The valence s population of As in AsH₂⁺ from density matrices under an energy cap

AsH₂⁺ lies in the yz plane, with z pointing from As along the bisector of its two equal bonds. It has As–H = 1.54 Å and ∠HAsH = 91°. Ĥ is the Coulomb Hamiltonian of 6 electrons (28 more are frozen) in 6 orbitals: 8a₁² 4b₂² 9a₁² of Hartree–Fock (RHF) in cc-pVDZ, and the 3 virtual combinations closest to the STO-3G space. Its rounded integrals define a finite-basis problem, not the continuum one. Energies are in mEh, with totals counted from E(RHF) = −2234.982 Eh. The Fock levels are 8a₁ −1096 (75% on As), 4b₂ −777 (52% on H), 9a₁ −697 (79% on As), 4b₁ −261 (100% on As), 5b₂ 29 (52% on As) and 10a₁ 124 (54% on H). Percentages are uncertified weights of orbitals on sets of like atoms and, below, of vectors in excitations i → a of the RHF determinant (only the largest are listed).

ψ is the lowest of 56 ¹A₁ states (in C₂v), and A is the valence s population of As, the number of electrons in that atomic orbital. Operators are projected on these states. Atomic orbitals are the valence STO-3G functions, projected on the active orbitals and Löwdin-orthogonalized. Enclose ⟨A⟩ in ψ by semidefinite programs over the 135 elements of the one- and two-electron density matrices, given the electron number N, the spin S and an upper bound U on the energy. Bounds are rounded outwards. Widths are taken from the printed bounds; other table entries, intermediate steps and diagnostics use unrounded values.

The one-electron matrix of A has the rounded eigenvalues 0 (×5), 1. Filling the unrounded ones from either end with 3 pairs gives A₋ = 0 ≤ A ≤ A₊ = 2. Shell by shell, RHF gives 2×0.7319 (8a₁) + 2×0.1680 (9a₁) ≈ 1.800. Every state has ⟨O†O⟩ ≥ 0 for O ~ aa (D), a†a† (Q) and a†a (G), and ⟨O†O + OO†⟩ ≥ 0 for aaa (T1) and a†aa (T2). For O ~ a†a that keep its spin and spatial symmetry, the eigenstate ψ also obeys 4 Brillouin equations ⟨[Ĥ, O]⟩ = 0 (B) and, being the lowest, stability, ⟨[O†, [Ĥ, O]]⟩ ≥ 0 (St). So ⟨A⟩ lies between the extremes of A over all density matrices that pass these tests and have ⟨Ĥ⟩ ≤ U; no gap is needed. With U = −46.43, from full CI, verified dual solutions give these intervals, whose widths are in units of 0.0114, the distance from RHF's 1.7998 to the uncertified true 1.7884:
conditions | largest block | seconds | energy ≥ | ⟨A⟩ | width
D and occupations ≤ 2 | 10 | 0.081 | −1072 | [0.15, A₊] | 160
DQ | 10 | 0.12 | −92 | [1.50, 1.94] | 39
DQG | 14 | 0.17 | −52.6 | [1.68, 1.86] | 16
DQG + B | 14 | 0.17 | −52.6 | [1.723, 1.812] | 7.8
DQG + T1 + T2 | 72 | 1.6 | −46.474 | [1.781, 1.795] | 1.2
DQG + T1 + T2 + B | 72 | 1.2 | −46.474 | [1.7847, 1.7916] | 0.61

B removes 51% of the DQG width. It cannot raise the energy bound, since the relaxed set is closed under orbital rotations. T1 and T2 take the distance from that bound to U from 6.17 to 0.044, for which a square-root law predicts a width of 0.18×√(0.044/6.17) ≈ 0.015; it is 0.014. Keeping occupations between 0 and 2, DQG + B gives [1.69, 1.82] without D, [1.68, 1.83] without Q and [1.55, 1.86] without G.

On states of this N and S, with the squares O†O sorted by O's spin, the DQG certificates read, with rounded multipliers, A − 1.68 ⪰ 0.00774(U − Ĥ) + squares, whose mean in ψ includes 32% from singlet G, 27% from triplet G and 19% from singlet Q; and 1.86 − A ⪰ 0.00547(U − Ĥ) + squares, whose mean in ψ includes 39% from triplet G, 34% from singlet G and 10% from singlet Q. DQG's extreme one-electron density matrices (uncertified) differ most in:
element | of A | at the minimum | in ψ | at the maximum
8a₁–10a₁ | 0.271 | −0.067 | 0.014 | 0.095
9a₁–10a₁ | 0.13 | −0.040 | 0.028 | 0.087
4b₁ | 0 | 0.096 | 0.038 | 0.029
9a₁ | 0.168 | 1.915 | 1.954 | 1.953
The minimum has |⟨[Ĥ, O]⟩| = 150 for the rotation of 8a₁ into 10a₁, and a violated doublet T2 condition, led by a†(5b₂) a(5b₂) a(9a₁). The maximum has |⟨[Ĥ, O]⟩| = 160 for the rotation of 8a₁ into 10a₁, and a violated doublet T2 condition, led by a†(10a₁) a(5b₂) a(9a₁).

Looser caps give these intervals, beside the extremes over genuine states under the same cap:
cap U | all ¹A₁ states (uncertified) | DQG | DQG + B | DQG + B + St
none | – | [A₋, A₊] | [A₋, A₊] | [A₋, A₊]
0 (RHF) | [1.52, 1.95] | [1.47, 1.96] | [1.57, 1.85] | [1.57, 1.85]
−44.9 (CISD) | [1.747, 1.826] | [1.67, 1.86] | [1.715, 1.815] | [1.715, 1.815]
−46.43 (full CI) | [1.7858, 1.7909] | [1.68, 1.86] | [1.723, 1.812] | [1.723, 1.812]

Under the RHF cap, DQG + B gives a narrower interval than perfect knowledge of which density matrices belong to states would. The RHF value, 1.79981, is first excluded by DQG + T1 + T2, and DQG + T1 + T2 + B proves that correlation in this space lowers ⟨A⟩ by 0.0082 to 0.0152.